Chiral Rabi model with a Kerr term: fourth level of a sector

A doublet (σz = ±1, σ₊ = σ₋† = |↑⟩⟨↓|) couples to untruncated oscillators a and b. In units of a's quantum,
H = a†a + 1.25b†b + 0.05a†²a² + 0.8(aσ₊ + a†σ₋) + 0.8(b†σ₊ + bσ₋).
Enclose the fourth-lowest eigenvalue E among the states that H connects to |0,1,↓⟩ (no quanta in a, one in b).

Bounds are rounded outwards (lower ones down, upper ones up). Gaps come from the printed numbers.

aσ₊ annihilates |0,1,↓⟩, and b†σ₊ and a†σ₋ alternately generate |0,1,↓⟩, |0,2,↑⟩, |1,2,↓⟩, |1,3,↑⟩, |2,3,↓⟩, …. In this chain d(n) = ⟨n|H|n⟩ and β(n) = ⟨n−1|H|n⟩², counting sites from 0.
|j,j+1,↓⟩: d(2j) = j + 1.25(j+1) + 0.05j(j−1) = 0.05j² + 2.2j + 1.25, β(2j) = 0.64j.
|j,j+2,↑⟩: d(2j+1) = j + 1.25(j+2) + 0.05j(j−1) = 0.05j² + 2.2j + 2.5, β(2j+1) = 0.64(j+2).
Thus d = 1.25, 2.5, 3.5, 4.75, 5.85, 7.1, 8.3, 9.55, … and β = 0, 1.28, 0.64, 1.92, 1.28, 2.56, 1.92, 3.2, ….

For any weight q > 0, a link can lower the energy by at most qψ(n)² + (β/q)ψ(n−1)², by a completed square. So H ≥ diag R, with R(n) = d(n) − q(n) − β(n+1)/q(n+1) and q(0) = 0. For the tail, q(2j) = 0.64j and q(2j+1) = 0.4(j+2) give
R(2j) = 0.05j² + 2.2j + 1.25 − 0.64j − 1.6 = 0.05j² + 1.56j − 0.35,
R(2j+1) = 0.05j² + 2.2j + 2.5 − 0.4(j+2) − 1 = 0.05j² + 1.8j + 0.7.
Beyond site 9, R(n) ≥ R(10) = 8.7 ≥ x = 4.376, so there the pivots of H − x, eliminated inwards by p(n) = d(n) − x − β(n+1)/p(n+1), are at least q(n). From q(10) = 3.2, rounding down:
p(9): 7.724 − 3.2/3.2 → 6.724
p(8): 6.474 − 3.84/6.724 → 5.902
p(7): 5.174 − 2.56/5.902 → 4.74
p(6): 3.924 − 3.2/4.74 → 3.248
p(5): 2.724 − 1.92/3.248 → 2.132
p(4): 1.474 − 2.56/2.132 → 0.273
p(3): 0.374 − 1.28/0.273 → −4.315
p(2): −0.876 + 1.92/4.315 → −0.432
p(1): −1.876 + 0.64/0.432 → −0.395
p(0): −3.126 + 1.28/0.395 → 0.114
With three negative pivots, Sylvester's law of inertia allows at most three levels below x, so E ≥ 4.376.

Cutting the chain after site 9 can only raise each level (Ritz). At x = 4.378, rounding up:
p(9): 7.722 → 7.722
p(8): 6.472 − 3.84/7.722 → 5.975
p(7): 5.172 − 2.56/5.975 → 4.744
p(6): 3.922 − 3.2/4.744 → 3.248
p(5): 2.722 − 1.92/3.248 → 2.131
p(4): 1.472 − 2.56/2.131 → 0.271
p(3): 0.372 − 1.28/0.271 → −4.351
p(2): −0.878 + 1.92/4.351 → −0.436
p(1): −1.878 + 0.64/0.436 → −0.41
p(0): −3.128 + 1.28/0.41 → −0.006
Four are negative, so E < 4.378.

Likewise, with more digits and enough sites to converge, for levels 1 to 5:
level | uncoupled | lower | upper
1 | 1.25 | 0.5114 | 0.5115
2 | 2.5 | 2.2060 | 2.2061
3 | 3.5 | 3.3454 | 3.3455
4 | 4.75 | 4.3775 | 4.3776
5 | 5.85 | 5.7511 | 5.7512
Levels 3 and 4 stay at least 1.03 apart.

Levels 3 to 5 have the mean spacing D ≈ 1.20. Each row is a separate certificate, whose pivots keep more digits than the worked ones.
last site kept | lower (pivots) | upper (chain cut there) | gap/D | time
3 | 2.97 (tail) | 5.72 | 2.3 | 3 ms
4 | 4.16 | 4.97 | 0.68 | 4 ms
6 | 4.323 | 4.401 | 0.065 | 3 ms
7 | 4.3736 | 4.3799 | 0.0053 | 4 ms
9 | 4.377557 | 4.377590 | 2.8e-5 | 3 ms
11 | 4.377578571 | 4.377578631 | 5.0e-8 | 4 ms
(tail): set by the least R further out.

The uncertified eigenvector's largest weights are 40% on |2,3,↓⟩, 23% on |1,2,↓⟩ and 23% on |2,4,↑⟩, with ⟨a†a⟩ ≈ 1.65, ⟨b†b⟩ ≈ 2.97 and ⟨σz⟩ ≈ −0.356.